Bazley's bounds for a two-electron quantum dot, with screened Coulomb repulsion

Two electrons in ℝ² have H = ½(p₁² + p₂² + r₁² + r₂²) + V in oscillator units, with V = 80/(4r + r³) at distance r. E is the lowest level with relative angular momentum 2 (a singlet) and an unexcited centre of mass.

Bounds are rounded outwards (lower ones down, upper ones up). Gaps come from the printed numbers.

Write the state as f(r) times the free r² exp(−r²/4). On f, H = 4 + K + V, and means ⟨…⟩ have the weight r⁵ exp(−r²/2). Here Krᵏ = k rᵏ − k(k + 4) rᵏ⁻², so Kr² = −12 + 2r² and Kr⁴ = −32r² + 4r⁴. ⟨Krᵏ⟩ = 0 and ⟨r⟩ = μ = (15/8)√(π/2) ≈ 2.349964 give ⟨r²⟩ = 6, ⟨r³⟩ = 7μ, ⟨r⁴⟩ = 48, ⟨r⁵⟩ = 63μ, ⟨r⁶⟩ = 480, ⟨r⁷⟩ = 693μ, ⟨r⁸⟩ = 5760, ⟨r⁹⟩ = 9009μ and ⟨r¹¹⟩ = 135135μ.

K has eigenfunctions f₀ = 1, f₁ = 1 − (1/6)r² and f₂ = 1 − (1/3)r² + (1/48)r⁴, at 0, 2 and 4, and ⟨f₁²⟩ = ⟨1 − (1/3)r² + (1/36)r⁴⟩ = 1 − 2 + 4/3 = 1/3 and ⟨f₂²⟩ = ⟨1 − (2/3)r² + (11/72)r⁴ − (1/72)r⁶ + (1/2304)r⁸⟩ = 1 − 4 + 22/3 − 20/3 + 5/2 = 1/6. If P projects on the first n, Schwarz's inequality gives Bazley's V ≥ P(PV⁻¹P)⁻¹P. K plus this smaller operator is an n × n matrix with all other levels untouched, so its levels are lower bounds. V⁻¹ = (4r + r³)/80 needs
⟨f₀|4r + r³|f₀⟩ = ⟨4r + r³⟩ = 4μ + 7μ = 11μ
⟨f₀|4r + r³|f₁⟩ = ⟨4r + (1/3)r³ − (1/6)r⁵⟩ = 4μ + (7/3)μ − (21/2)μ = −(25/6)μ
⟨f₁|4r + r³|f₁⟩ = ⟨4r − (1/3)r³ − (2/9)r⁵ + (1/36)r⁷⟩ = 4μ − (7/3)μ − 14μ + (77/4)μ = (83/12)μ
⟨f₀|4r + r³|f₂⟩ = ⟨4r − (1/3)r³ − (1/4)r⁵ + (1/48)r⁷⟩ = 4μ − (7/3)μ − (63/4)μ + (231/16)μ = (17/48)μ
⟨f₁|4r + r³|f₂⟩ = ⟨4r − r³ − (7/36)r⁵ + (1/16)r⁷ − (1/288)r⁹⟩ = 4μ − 7μ − (49/4)μ + (693/16)μ − (1001/32)μ = −(103/32)μ
⟨f₂|4r + r³|f₂⟩ = ⟨4r − (5/3)r³ − (1/18)r⁵ + (7/72)r⁷ − (7/576)r⁹ + (1/2304)r¹¹⟩ = (4129/768)μ.
Normalized, V⁻¹ ≈ [[0.3231, −0.2120, 0.02548], [−0.2120, 0.6095, −0.4011], [0.02548, −0.4011, 0.9476]], which is inverted before rounding.
n = 1 gives the level 80/(11μ) ≈ 3.095, but f₁ stays at 2, so only E − 4 ≥ 2.
For n = 2, inverting and adding K gives [[4.010, 1.395], [1.395, 4.126]], with lowest eigenvalue 4.068 − √(0.058² + 1.395²) ≈ 2.672 < 4, so E − 4 ≥ 2.671.
For n = 3, inverting and adding K gives [[4.341, 1.986, 0.724], [1.986, 5.183, 1.294], [0.724, 1.294, 5.584]], with lowest eigenvalue 2.705 < 6, so E − 4 ≥ 2.704.

Rayleigh–Ritz in the same functions gives upper bounds. Here are the bounds on E − 4, with gaps relative to V's shift of this level, about 2.71.
n | lower | upper | gap
1 | 2.000 | 4.650 | 98%
2 | 2.671 | 2.771 | 3.7%
4 | 2.70754 | 2.70829 | 0.028%
8 | 2.7080656 | 2.7080671 | 5.5×10⁻⁵%
16 | 2.708066869 | 2.708066884 | 5.5×10⁻⁷%
32 | 2.7080668737 | 2.7080668791 | 2.0×10⁻⁷%
Even functions miss the cusp f′(0)/f(0) = 4. Altogether 6.7080668737 ≤ E ≤ 6.7080668791.